A spin-5 Bose gas with collision energies 6, 2, 7, 3, 0, 7: bounds for all particle numbers

N bosons of spin f = 5 share one spatial mode, so each has 11 states. With n_F the number of pairs of total spin F = 0, 2, 4, 6, 8, 10,
H = 6 n₀ + 2 n₂ + 7 n₄ + 3 n₆ + 7 n₁₀.
Bound the ground-state energy E_N for every N, and the energy per pair e = lim 2E_N/N².

Bounds are rounded outwards (lower ones down, upper ones up), and the certificate's constant and x_F terms down. Gaps and percentages come from the printed numbers.

The energy per pair is linear in the fractions x_F of pairs with each F, and any condensate bounds it from above. In one Zeeman state the x_F are squared Clebsch–Gordan coefficients, and the energies are about 7 for |5⟩, 3.684 for |4⟩, 3.914 for |3⟩, 4.853 for |2⟩, 4.228 for |1⟩ and 4.494 for |0⟩. The lowest has x = (0, 0, 0, 0, 9/19, 10/19). Among all superpositions of two Zeeman states, the following have the two lowest interior minima. The state √p |4⟩ + √(1 − p) |−3⟩ has at most (70/19) p² + (6321/1615) (1 − p)² + 4.1633 p(1 − p), which is at most 2.937 at p = 0.533. The state √p |3⟩ + √(1 − p) |−1⟩ has at most (6321/1615) p² + 4.2285 (1 − p)² + 4.4390 p(1 − p), which is at most 3.139 at p = 0.542. Varying all 11 amplitudes gives e ≤ 2.794, with x ≈ (0.001, 0.174, 0.002, 0.292, 0.310, 0.221).

For k = 1, …, 10, the rank-k multipole's square, N + 2 Σ R_k(F) n_F with the 6j symbol R_k(F) = 11{5 5 F; 5 5 k}, isn't negative. So G_k = Σ R_k(F) x_F ≥ −1/(N − 1), which tends to 0. Minimizing over the x_F under such conditions bounds e from below. Start from e ≥ 0 at x₈ = 1, and each time impose the violated one that gains most. Only the closest runners-up are named, and bounds come from the unrounded minima.
1. G₃ = (−2730 x₀ − 1232 x₂ + 805 x₄ + 1036 x₆ − 924 x₈ + 900 x₁₀)/2730 is −22/65 there. Imposing G₃ ≥ 0 gives e ≥ 1.414, at x₆ = 33/70 and x₈ = 37/70. In its place, G₂ (which was −0.45) would give 0.771.
2. G₂ = (390 x₀ + 277 x₂ + 60 x₄ − 149 x₆ − 174 x₈ + 225 x₁₀)/390 is −0.416 there. Imposing G₂ ≥ 0 gives e ≥ 2.295, at x₂ ≈ 0.357, x₆ ≈ 0.527 and x₈ ≈ 0.116. In its place, G₁ (which was −0.036) would give 1.551.
3. G₁ = (−30 x₀ − 27 x₂ − 20 x₄ − 9 x₆ + 6 x₈ + 25 x₁₀)/30 is −0.456 there. Imposing G₁ ≥ 0 gives e ≥ 2.772, at x₂ ≈ 0.175, x₆ ≈ 0.294, x₈ ≈ 0.311 and x₁₀ ≈ 0.220. In its place, G₆ (which was −0.15) would give 2.722.
All 10 now hold. As Σ x_F = 1,
6 x₀ + 2 x₂ + 7 x₄ + 3 x₆ + 7 x₁₀ ≥ 2.772 + 4.623 G₃ + 3.175 G₂ + 1.046 G₁ + 5.722 x₀ + 3.0736 x₄,
so for every N, 2.772 N(N − 1) − 8.844 N ≤ 2E_N ≤ 2.794 N(N − 1). This certificate is rounded.

Unrounded, the best condensate has, for k ≤ 8, G₁ ≈ 0, G₂ ≈ 0.0028, G₃ ≈ 0, G₄ ≈ 0.15, G₅ ≈ 0.057, G₆ ≈ 0.019, G₇ ≈ 0.25, G₈ ≈ 0.041. With its energy rounded up to 2.794, the excess of 0.022 over 2.772 comes from the certificate's terms (multiplier times value in the unrounded state), led by 3.175·0.00278 for G₂ (40%), 5.722·0.00124 for x₀ (32%) and 3.0736·0.00172 for x₄ (24%). The other 4% is rounding.

Any q of the bosons have at least the q-particle ground energy, so that energy per pair also bounds e. It can be taken for the plain H, or after subtracting the best multiples of the G_k.
q | levels | e ≥, plain | e ≥, with G_k | gap | time
2 | 6 | 0.000 | 2.772 | 1.8% | 1 ms
3 | 18 | 1.372 | 2.772 | 1.8% | 0.1 s
4 | 55 | 1.754 | 2.772 | 1.8% | 0.3 s
6 | 338 | 2.016 | 2.772 | 1.8% | 0.6 s
Gaps are shares of 265/66 − 2.794, the gain over the mean pair energy. So 2.772 ≤ e ≤ 2.794. With the energy capped at that upper bound, the linear program proves that the optimal condensate has x₀ ≤ 0.004 and a spin per boson, √(30 G₁), of at most 0.79.

At finite N, the bounds on E_N are:
N | ≥ (same certificate) | ≥ (linear program at this N) | ≤ (diagonalization) | ≤ (condensate)
5 | 5.6 | 7.6 | 20.0 | 28.0
6 | 15.0 | 16.1 | 30.3 | 42.0
8 | 42.2 | 42.2 | 66.1 | 78.3
9 | 59.9 | 60.0 | 87.5 | 100.6
12 | 129.8 | 129.9 | 167.2 | 184.5